From D towards DQG, one inequality at a time: MgPH₂, (3e, 4o)

The model geometry is Cs, with these bond lengths in Å: Mg–P 2.53; each P–H 1.44. Angles: H1–P–H2 92°, H1–P–Mg 89°. H is the Coulomb Hamiltonian of 3 electrons in the 4 natural orbitals of a ²A′ CASSCF/cc-pVDZ solution, with 13 inner orbitals (10 a′, 3 a″) kept full. This finite model is defined by its integrals in double precision, and its lower bounds say nothing about the continuum.

Orbitals (Cs labels; main atomic weights):
1 (a′): σ(Mg–P); P 3p 70%, Mg 3s 22%
2 (a′): σ*(Mg–P); Mg 3s 62%, Mg 3p 21%
3 (a′): σ*(Mg–P); Mg 3p 44%, P 3p 17%, non-valence 27%
4 (a″): Mg 3p

The determinant Φ with occupations |2100⟩ and unpaired spins up lies at −541.4991 hartree. E is H's lowest doublet eigenvalue, in millihartree (mEh) from there, and −E will be called the correlation energy. Starting from the D lower bound, how much does each short violated inequality of type Q or G buy?

Energy bounds are rounded outwards (lower ones down, upper ones up). The gaps and percentages that follow come from the printed numbers, and are rounded up where marked ≤.

⟨H⟩ is linear in the one- and two-electron density matrices (the moments), so its minimum under conditions that every state obeys is a lower bound, here certified in interval arithmetic. The minimizing moments are called the optimum. With annihilators a, occupations n = a†a and their total N, ⟨B†B⟩ ≥ 0 for any linear combination B of monomials aa (D), a†a† (Q) or a†a (G). With S_z = S = 1/2, the sum rules are ⟨X(N↑ − 2)⟩ = ⟨X(N↓ − 1)⟩ = ⟨XS₊⟩ = 0 for X = 1 or a†a.

Full CI (11 ²A′ functions) gives a state Ψ with the leading weights |2100⟩ 0.976, |0120⟩ 0.010, |1110⟩ 0.0054, |1002⟩ 0.0036, |0210⟩ 0.0021, |0102⟩ 0.0015 and occupations 1.962, 0.997, 0.030, 0.011. Ψ proves E ≤ −14.3577 and is numerically exact, so a lower bound's gap to that is its own slack. D gives E ≥ −116.8, a gap of 714% of the correlation energy, and DQG gives E ≥ −14.3578 (≤ 0.00070%, in 0.1 s). Each step below finds a few monomials that expose a violation in the last optimum, imposes the condition on all their combinations (a small block of its matrix), and minimizes again. Progress is given as a share of the way from D to DQG. Moments are uncertified, and those of the D optimum include the occupations 1.515, 1.426, 0.056, 0.003.

Step 1. The optimum violates Q on orbital 2 [σ*(Mg–P)]. For B = a†₂↑a†₂↓, B†B = (1−n₂↑)(1−n₂↓) = 1 − n₂↑ − n₂↓ + n₂↑n₂↓ has the mean 0.005 in Ψ, but −0.152 in that optimum. Then E ≥ −106.7, up by 10.1, and 9.9% of the way.

Step 2. The optimum violates G on orbitals 1 [σ(Mg–P)] and 2 [σ*(Mg–P)]. Take B₁ = a†₁↑a₂↓ and B₂ = a†₂↑a₁↓.
rounded mean of | Ψ | after step 1
B₁†B₁ = (1−n₁↑)n₂↓ = n₂↓ − n₁↑n₂↓ | 0.002 | 0.017
B₂†B₂ = n₁↓(1−n₂↑) = n₁↓ − n₁↓n₂↑ | 0.000 | 0.013
B₁†B₂ = a†₂↓a₁↑a†₂↑a₁↓ = −a†₂↑a†₂↓a₁↓a₁↑ | 0.000 | 0.465
In the last column the cross term's size exceeds the Cauchy–Schwarz limit √(0.017×0.013) = 0.015. For B = B₁ − B₂, ⟨B†B⟩ = 0.017 + 0.013 − 2×0.465 = −0.900, against 0.002 in Ψ. Then E ≥ −50.8, up by 55.9, and 64% of the way.

Step 3. The optimum violates Q on orbitals 1 [σ(Mg–P)] and 2 [σ*(Mg–P)]. Take B₁ = a†₁↑a†₂↓ and B₂ = a†₂↑a†₂↓.
rounded mean of | Ψ | after step 2
B₁†B₁ = (1−n₁↑)(1−n₂↓) = 1 − n₁↑ − n₂↓ + n₁↑n₂↓ | 0.013 | 0.023
B₂†B₂ = (1−n₂↑)(1−n₂↓) = 1 − n₂↑ − n₂↓ + n₂↑n₂↓ | 0.005 | 0.002
B₁†B₂ = −(1 − n₂↓)a†₂↑a₁↑ | −0.001 | −0.201
In the last column the cross term's size exceeds the Cauchy–Schwarz limit √(0.023×0.002) = 0.007. For B = B₁ + B₂, ⟨B†B⟩ = 0.023 + 0.002 − 2×0.201 = −0.377, against 0.016 in Ψ. Then E ≥ −31.0, up by 19.8, and 84% of the way.

Step 4. The optimum violates G on orbitals 1 [σ(Mg–P)] and 2, 3 [σ*(Mg–P)]. Take B₁ = a†₁↑a₃↓ and B₂ = a†₂↑a₁↓.
rounded mean of | Ψ | after step 3
B₁†B₁ = (1−n₁↑)n₃↓ = n₃↓ − n₁↑n₃↓ | 0.010 | 0.026
B₂†B₂ = n₁↓(1−n₂↑) = n₁↓ − n₁↓n₂↑ | 0.000 | 0.002
B₁†B₂ = a†₃↓a₁↑a†₂↑a₁↓ = −a†₂↑a†₃↓a₁↓a₁↑ | −0.001 | −0.163
For B = B₁ + B₂, the last column gives ⟨B†B⟩ = 0.026 + 0.002 − 2×0.163 = −0.298, against 0.008 in Ψ. Then E ≥ −24.6, up by 6.4, and 90% of the way.

Step 5. The optimum violates Q on orbitals 1 [σ(Mg–P)] and 2 [σ*(Mg–P)]. Take B₁ = a†₁↓a†₂↑ and B₂ = a†₁↑a†₁↓.
rounded mean of | Ψ | after step 4
B₁†B₁ = (1−n₁↓)(1−n₂↑) = 1 − n₁↓ − n₂↑ + n₁↓n₂↑ | 0.008 | 0.080
B₂†B₂ = (1−n₁↑)(1−n₁↓) = 1 − n₁↑ − n₁↓ + n₁↑n₁↓ | 0.014 | −0.009
B₁†B₂ = (1 − n₁↓)a†₁↑a₂↑ | 0.004 | −0.106
The last column's −0.009 for B₂ is already impossible, and the cross term makes it worse. For B = B₁ + B₂, ⟨B†B⟩ = 0.080 − 0.009 − 2×0.106 = −0.141, against 0.030 in Ψ. Then E ≥ −22.8, up by 1.8, and 92% of the way.

Step 6. The optimum violates G on orbitals 1 [σ(Mg–P)] and 2, 3 [σ*(Mg–P)]. Take B₁ = a†₂↑a₃↓ and B₂ = a†₂↑a₁↓.
rounded mean of | Ψ | after step 5
B₁†B₁ = (1−n₂↑)n₃↓ = n₃↓ − n₂↑n₃↓ | 0.001 | 0.012
B₂†B₂ = n₁↓(1−n₂↑) = n₁↓ − n₁↓n₂↑ | 0.000 | 0.009
B₁†B₂ = (1 − n₂↑)a†₃↓a₁↓ | 0.000 | −0.043
In the last column the cross term's size exceeds the Cauchy–Schwarz limit √(0.012×0.009) = 0.010. For B = B₁ + B₂, ⟨B†B⟩ = 0.012 + 0.009 − 2×0.043 = −0.065, against 0.001 in Ψ. Then E ≥ −21.3, up by 1.5, and 93% of the way.

Step 7. The optimum violates G on orbitals 1 [σ(Mg–P)] and 2 [σ*(Mg–P)]. Take B₁ = a†₁↑a₂↓ and B₂ = a†₁↑a₁↓.
rounded mean of | Ψ | after step 6
B₁†B₁ = (1−n₁↑)n₂↓ = n₂↓ − n₁↑n₂↓ | 0.002 | 0.004
B₂†B₂ = (1−n₁↑)n₁↓ = n₁↓ − n₁↑n₁↓ | 0.001 | −0.003
B₁†B₂ = (1 − n₁↑)a†₂↓a₁↓ | 0.001 | −0.030
The last column's −0.003 for B₂ is already impossible, and the cross term makes it worse. For B = B₁ + B₂, ⟨B†B⟩ = 0.004 − 0.003 − 2×0.030 = −0.059, against 0.005 in Ψ. Then E ≥ −18.1, up by 3.2, and 96% of the way.

Step 8. The optimum violates G on orbitals 1 [σ(Mg–P)] and 2 [σ*(Mg–P)]. Take B₁ = a†₂↑a₁↓ and B₂ = a†₁↑a₁↓.
rounded mean of | Ψ | after step 7
B₁†B₁ = n₁↓(1−n₂↑) = n₁↓ − n₁↓n₂↑ | 0.000 | 0.007
B₂†B₂ = (1−n₁↑)n₁↓ = n₁↓ − n₁↑n₁↓ | 0.001 | 0.003
B₁†B₂ = −n₁↓a†₁↑a₂↑ | 0.000 | −0.014
In the last column the cross term's size exceeds the Cauchy–Schwarz limit √(0.007×0.003) = 0.005. For B = B₁ + B₂, ⟨B†B⟩ = 0.007 + 0.003 − 2×0.014 = −0.018, against 0.001 in Ψ. Then E ≥ −17.2, up by 0.9, and 97% of the way.

Step 9. The optimum violates G on orbitals 1 [σ(Mg–P)] and 3 [σ*(Mg–P)]. Take B₁ = a†₃↑a₁↓ and B₂ = a†₁↑a₃↓.
rounded mean of | Ψ | after step 8
B₁†B₁ = n₁↓(1−n₃↑) = n₁↓ − n₁↓n₃↑ | 0.976 | 0.967
B₂†B₂ = (1−n₁↑)n₃↓ = n₃↓ − n₁↑n₃↓ | 0.010 | 0.004
B₁†B₂ = a†₁↓a₃↑a†₁↑a₃↓ = −a†₁↑a†₁↓a₃↓a₃↑ | 0.099 | 0.111
For B = B₁ − 6B₂, the last column gives ⟨B†B⟩ = 0.967 + 36×0.004 − 12×0.111 = −0.221, against 0.148 in Ψ. Then E ≥ −16.5, up by 0.7, and 98% of the way.

Step 10. The optimum violates G on orbitals 1 [σ(Mg–P)] and 3 [σ*(Mg–P)]. Take B₁ = a†₃↑a₁↓, B₂ = a†₁↑a₃↓ and B₃ = a†₁↑a₁↓.
rounded mean of | Ψ | after step 9
B₁†B₁ = n₁↓(1−n₃↑) = n₁↓ − n₁↓n₃↑ | 0.976 | 0.969
B₂†B₂ = (1−n₁↑)n₃↓ = n₃↓ − n₁↑n₃↓ | 0.010 | 0.010
B₃†B₃ = (1−n₁↑)n₁↓ = n₁↓ − n₁↑n₁↓ | 0.001 | 0.003
B₁†B₂ = a†₁↓a₃↑a†₁↑a₃↓ = −a†₁↑a†₁↓a₃↓a₃↑ | 0.099 | 0.099
B₁†B₃ = −n₁↓a†₁↑a₃↑ | −0.029 | −0.061
B₂†B₃ = (1 − n₁↑)a†₃↓a₁↓ | −0.003 | 0.004
For B = B₁ − 4B₂ + 4B₃, the last column gives ⟨B†B⟩ = 0.969 + 16×0.010 + 16×0.003 − 8×0.099 − 8×0.061 − 32×0.004 = −0.231, against 0.224 in Ψ. Then E ≥ −15.9, up by 0.6, and 98% of the way.

Some later steps, taken in the same way:
step | type | the block's lowest eigenvalue | E ≥ | of the way | gap over −E
15 | G | −0.0013 | −14.7 | 99.7% | 2.4%
20 | G | −0.00036 | −14.5 | 99.9% | 0.99%
29 | G | −0.000005 | −14.4 | 99.96% | 0.29%

At step 10, withdrawing the block of step 1, 2, 3, 4, 5, 6, 7, 8, 9 or 10 would cost under 0.1, 6.9, under 0.1, 4.2, under 0.1, under 0.1, 0.2, 0.7, under 0.1 or 0.6 mEh. After step 29 the search finds nothing more to add. After step 29, the whole matrix still has an eigenvalue of −0.0012 in G.